A one-dimensional mixture of three Bose gases with contact repulsion

Spinless particles fill an infinite line, with ħ = 1, total density 1 and pair potentials λc δ(x − x′). We bound the ground-state energy per particle, E, at λ = 0.05, 0.2, 0.5 and 5.

Species | Density | Mass | c with A | c with B | c with C
A (boson) | 0.6 | 1 | 5 | 6 | 2
B (boson) | 0.1 | 1 | 6 | 4 | 2
C (boson) | 0.3 | 1 | 2 | 2 | 4

Bounds on E and e(γ) are rounded outwards (lower ones down, upper ones up). Gaps come from the printed numbers.

A Lieb–Liniger gas of density n, inverse mass μ and coupling g has the energy density μn³e(γ)/2, with γ = g/(μn). Here e rises from γ at weak coupling to π²/3, and is enclosed from its integral equation, at the unrounded γ. The lowest state of any symmetry is bosonic, so this is a lower bound for any set of species that share μ and g. Split H into such pieces, where the μ's of those that hold a species add to at most its 1/mass, and the g's of those that hold a pair to at most its λc. The pieces' energies add to a lower bound.

λ | Piece | n | μ | g | γ | e(γ) ≥ | Energy
0.05 | ABC | 1 | 0.48 | 0.1 | 0.208 | 0.1707 | 0.04097
0.05 | AB | 0.7 | 0.37 | 0.1 | 0.386 | 0.2938 | 0.01864
0.05 | A | 0.6 | 0.15 | 0.05 | 0.556 | 0.3995 | 0.00647
0.05 | C | 0.3 | 0.52 | 0.1 | 0.641 | 0.4494 | 0.00315
So E ≥ 0.0692. Unused coupling: AB 0.1.
0.2 | ABC | 1 | 0.52 | 0.4 | 0.769 | 0.5206 | 0.13536
0.2 | AB | 0.7 | 0.35 | 0.4 | 1.63 | 0.9151 | 0.05493
0.2 | A | 0.6 | 0.13 | 0.2 | 2.56 | 1.230 | 0.01727
0.2 | C | 0.3 | 0.48 | 0.4 | 2.78 | 1.292 | 0.00837
So E ≥ 0.2159. Unused coupling: AB 0.4.
0.5 | ABC | 1 | 0.56 | 1 | 1.79 | 0.9733 | 0.2725
0.5 | AB | 0.7 | 0.33 | 1 | 4.33 | 1.649 | 0.0933
0.5 | A | 0.6 | 0.11 | 0.5 | 7.58 | 2.104 | 0.0250
0.5 | C | 0.3 | 0.44 | 1 | 7.58 | 2.104 | 0.0125
So E ≥ 0.403. Unused coupling: AB 1.
5 | ABC | 1 | 1 | 10 | 10.0 | 2.310 | 1.1550
So E ≥ 1.155. Unused coupling: AA 15, AB 20, BB 10, CC 10.

From above, a group of species shares one Lieb–Liniger wavefunction, with μ averaged over its particles and g over its pairs. Groups that overlap are independent, and add the mean field λc n n′ for each two of their species. Separate domains divide the line; n is then the density inside one, and its energy is weighted by its share.

λ | Group | Domain (share) | n | μ | g | γ | e(γ) ≤ | Energy
0.05 | A | 1 (0.89) | 60/89 | 1 | 0.25 | 0.371 | 0.2839 | 0.03871
0.05 | C | 1 (0.89) | 30/89 | 1 | 0.2 | 0.593 | 0.4220 | 0.00719
0.05 | B | 2 (0.11) | 10/11 | 1 | 0.2 | 0.220 | 0.1794 | 0.00741
Mean field adds 0.02022, so E ≤ 0.0736.
0.2 | A | 1 (0.89) | 60/89 | 1 | 1 | 1.48 | 0.8555 | 0.11664
0.2 | C | 1 (0.89) | 30/89 | 1 | 0.8 | 2.37 | 1.174 | 0.02001
0.2 | B | 2 (0.11) | 10/11 | 1 | 0.8 | 0.880 | 0.5790 | 0.02393
Mean field adds 0.08090, so E ≤ 0.2415.
0.5 | A | 1 (0.89) | 60/89 | 1 | 2.5 | 3.71 | 1.523 | 0.2077
0.5 | C | 1 (0.89) | 30/89 | 1 | 2 | 5.93 | 1.910 | 0.0326
0.5 | B | 2 (0.11) | 10/11 | 1 | 2 | 2.20 | 1.118 | 0.0462
Mean field adds 0.2022, so E ≤ 0.489.
5 | AC | 1 (0.9) | 1 | 1 | 160/9 | 17.8 | 2.666 | 1.1997
5 | B | 2 (0.1) | 1 | 1 | 20 | 20.0 | 2.725 | 0.1363
So E ≤ 1.336.

Method | λ = 0.05 | λ = 0.2 | λ = 0.5 | λ = 5
E ≥, pieces of one species (0.1 s per λ) | 0.0406 | 0.1183 | 0.203 | 0.367
E ≥, pieces of up to two species (0.05 s) | 0.0651 | 0.2005 | 0.367 | 0.871
E ≥, pieces of up to three species (0.07 s) | 0.0692 | 0.2159 | 0.403 | 1.155
E ≤, all independent | 0.0797 | 0.2744 | 0.594 | 4.268
E ≤, one group | 0.0779 | 0.2557 | 0.504 | 1.347
E ≤, all apart | 0.0930 | 0.2986 | 0.573 | 1.392
E ≤, best grouping | 0.0736 | 0.2415 | 0.489 | 1.336
best gap/upper bound | 6.0% | 11% | 18% | 14%